Which solvable potential comes closest to the Cornell potential for charmonium?

In the continuum in three dimensions, H = −0.625∇² + V(r), in GeV and GeV⁻¹, for two quarks of mass 1.6, with V(r) = −0.6/r + 0.15r. With n radial nodes, bound the levels (n = 0, ℓ = 0), (n = 0, ℓ = 1), (n = 1, ℓ = 0) and (n = 2, ℓ = 0) by pointwise comparison with solvable potentials. Errors, in brackets, are relative to the kinetic energy.

Bounds are rounded outwards (lower ones down, upper ones up). Errors and the gap come from the printed numbers.

Let U be V plus the centrifugal term. If U − W ≥ c everywhere, min–max puts each level above c plus W's level, and U − W ≤ c puts it below. Each c is proved in interval arithmetic, for rounded parameters. Only some of the forms tried are listed. On each side the last is the best, leaving aside any that barely improves on a simpler one. Errors are measured from the middle of the node count's interval.

For n = 0, ℓ = 0, U = −0.6/r + 0.15r, and a validated node count gives 0.1883 < E < 0.1884, with a kinetic energy near 0.364.
- The Coulomb form, W = 0.625[s(s − 1)/r² − b/r], has the level 0.625[−b²/(2n + 2s)²]. With s = 1 and b = 1.43: W = −0.89375/r and U − W ≥ 0.4198, tightest at r ≈ 1.4. Adding 0.625[−(1.43/2)²] ≈ −0.3195 gives E ≥ 0.100 (24%).
- The Pöschl–Teller form, W = 0.625[α²s(s − 1)/sinh²(αr) − α²b(b + 1) sech²(αr)], has the level 0.625[−α²(b − s − 2n)²] if b > s + 2n. With α = 0.67, s = 0.74 and b = 1.5: W = −0.053980225/sinh²(0.67r) − 1.052109375 sech²(0.67r) and U − W ≥ 0.2685, tightest at r ≈ 0.43 and 2.1. Adding 0.625[−(0.67·0.76)²] ≈ −0.1621 gives E ≥ 0.106 (23%).
- From below, the search found no gain from moving s away from 1 in the Coulomb form.
- The oscillator form, W = 0.625[s(s − 1)/r² + b²r²], has the level 0.625[b(4n + 2s + 1)]. With s = 1 and b = 0.319: W = 0.063600625r² and U − W ≤ −0.2504, tightest at r ≈ 2.2. Adding 0.625[0.319·3] ≈ 0.5981 gives E ≤ 0.348 (44%).
- The trigonometric Rosen–Morse form, W = 0.625[s(s − 1)α²/sin²(αr) − bα cot(αr)], has the level 0.625[−b²/(2n + 2s)² + α²(n + s)²] inside a wall at π/α. With α = 0.57, s = 1.05 and b = 1.19: W = 0.01066078125/sin²(0.57r) − 0.4239375 cot(0.57r) and U − W ≤ 0.1874, tightest at r ≈ 0.52 and 2.5. Adding 0.625[0.5985² − (1.19/2.1)²] ≈ 0.0232 gives E ≤ 0.211 (6.2%).
- From above, the search found no gain from moving s away from 1 in the oscillator form.
The gap is 29%. This is how far the two best curves lie from U:
r | 0.4 | 0.91 | 1.7 | 2.8 | 4.1
probability inside r | 2% | 15% | 49% | 85% | 98%
Pöschl–Teller, below | 0.005 | 0.078 | 0.016 | 0.037 | 0.218
trigonometric Rosen–Morse, above | 0.009 | 0.011 | 0.010 | 0.003 | 0.147

For n = 0, ℓ = 1, U = −0.6/r + 0.15r + 1.25/r², and a validated node count gives 0.60645 < E < 0.60646, with a kinetic energy near 0.349.
- Coulomb, with s = 2 and b = 2.85: W = 1.25/r² − 1.78125/r and U − W ≥ 0.8418, tightest at r ≈ 2.8. Adding 0.625[−(2.85/4)²] ≈ −0.3173 gives E ≥ 0.524 (24%).
- Pöschl–Teller, with α = 0.21, s = 1.68 and b = 5.89: W = 0.0314874/sinh²(0.21r) − 1.11854413125 sech²(0.21r) and U − W ≥ 1.08498, tightest at r ≈ 1.7 and 4.0. Adding 0.625[−(0.21·4.21)²] ≈ −0.48852 gives E ≥ 0.5964 (2.9%).
- Oscillator, with s = 2 and b = 0.22: W = 1.25/r² + 0.03025r² and U − W ≤ −0.016, tightest at r ≈ 3.4. Adding 0.625[0.22·5] ≈ 0.6875 gives E ≤ 0.672 (19%).
- Trigonometric Rosen–Morse, with α = 0.32, s = 2.35 and b = 2.7: W = 0.20304/sin²(0.32r) − 0.54 cot(0.32r) and U − W ≤ 0.4696, tightest at r ≈ 1.8 and 4.2. Adding 0.625[0.752² − (2.7/4.7)²] ≈ 0.1472 gives E ≤ 0.617 (3.0%).

For n = 1, ℓ = 0, U = −0.6/r + 0.15r, and a validated node count gives 0.7520 < E < 0.7521, with a kinetic energy near 0.419.
- Coulomb, with s = 1 and b = 2.84: W = −1.775/r and U − W ≥ 0.8396, tightest at r ≈ 2.8. Adding 0.625[−(2.84/4)²] ≈ −0.3151 gives E ≥ 0.524 (54%).
- Pöschl–Teller, with α = 0.32, s = 0.68 and b = 4.32: W = −0.0139264/sinh²(0.32r) − 1.4708736 sech²(0.32r) and U − W ≥ 0.8408, tightest at r ≈ 0.45 and 4.4. Adding 0.625[−(0.32·1.64)²] ≈ −0.1721 gives E ≥ 0.668 (20%).
- Oscillator, with s = 1 and b = 0.182: W = 0.0207025r² and U − W ≤ 0.1229, tightest at r ≈ 4.4. Adding 0.625[0.182·7] ≈ 0.7963 gives E ≤ 0.920 (40%).
- Trigonometric Rosen–Morse, with α = 0.38, s = 1.2 and b = 1.75: W = 0.02166/sin²(0.38r) − 0.415625 cot(0.38r) and U − W ≤ 0.4645, tightest at r ≈ 0.66 and 4.9. Adding 0.625[0.836² − (1.75/4.4)²] ≈ 0.3379 gives E ≤ 0.803 (12%).

For n = 2, ℓ = 0, U = −0.6/r + 0.15r, and a validated node count gives 1.1478 < E < 1.1479, with a kinetic energy near 0.511.
- Coulomb, with s = 1 and b = 4.64: W = −2.9/r and U − W ≥ 1.1747, tightest at r ≈ 3.9. Adding 0.625[−(4.64/6)²] ≈ −0.3738 gives E ≥ 0.800 (68%).
- Pöschl–Teller, with α = 0.22, s = 0.67 and b = 7.38: W = −0.006688275/sinh²(0.22r) − 1.8707931 sech²(0.22r) and U − W ≥ 1.266, tightest at r ≈ 0.45 and 6.2. Adding 0.625[−(0.22·2.71)²] ≈ −0.2222 gives E ≥ 1.043 (21%).
- Oscillator, with s = 1 and b = 0.147: W = 0.013505625r² and U − W ≤ 0.3142, tightest at r ≈ 6.1. Adding 0.625[0.147·11] ≈ 1.0106 gives E ≤ 1.325 (35%).
- Trigonometric Rosen–Morse, with α = 0.28, s = 1.46 and b = 2.64: W = 0.0329084/sin²(0.28r) − 0.462 cot(0.28r) and U − W ≤ 0.7365, tightest at r ≈ 0.86 and 7.0. Adding 0.625[0.9688² − (2.64/6.92)²] ≈ 0.4956 gives E ≤ 1.233 (17%).

By these comparisons, the step from (n = 0, ℓ = 1) up to (n = 1, ℓ = 0) is between 0.05 and 0.21, which proves their order.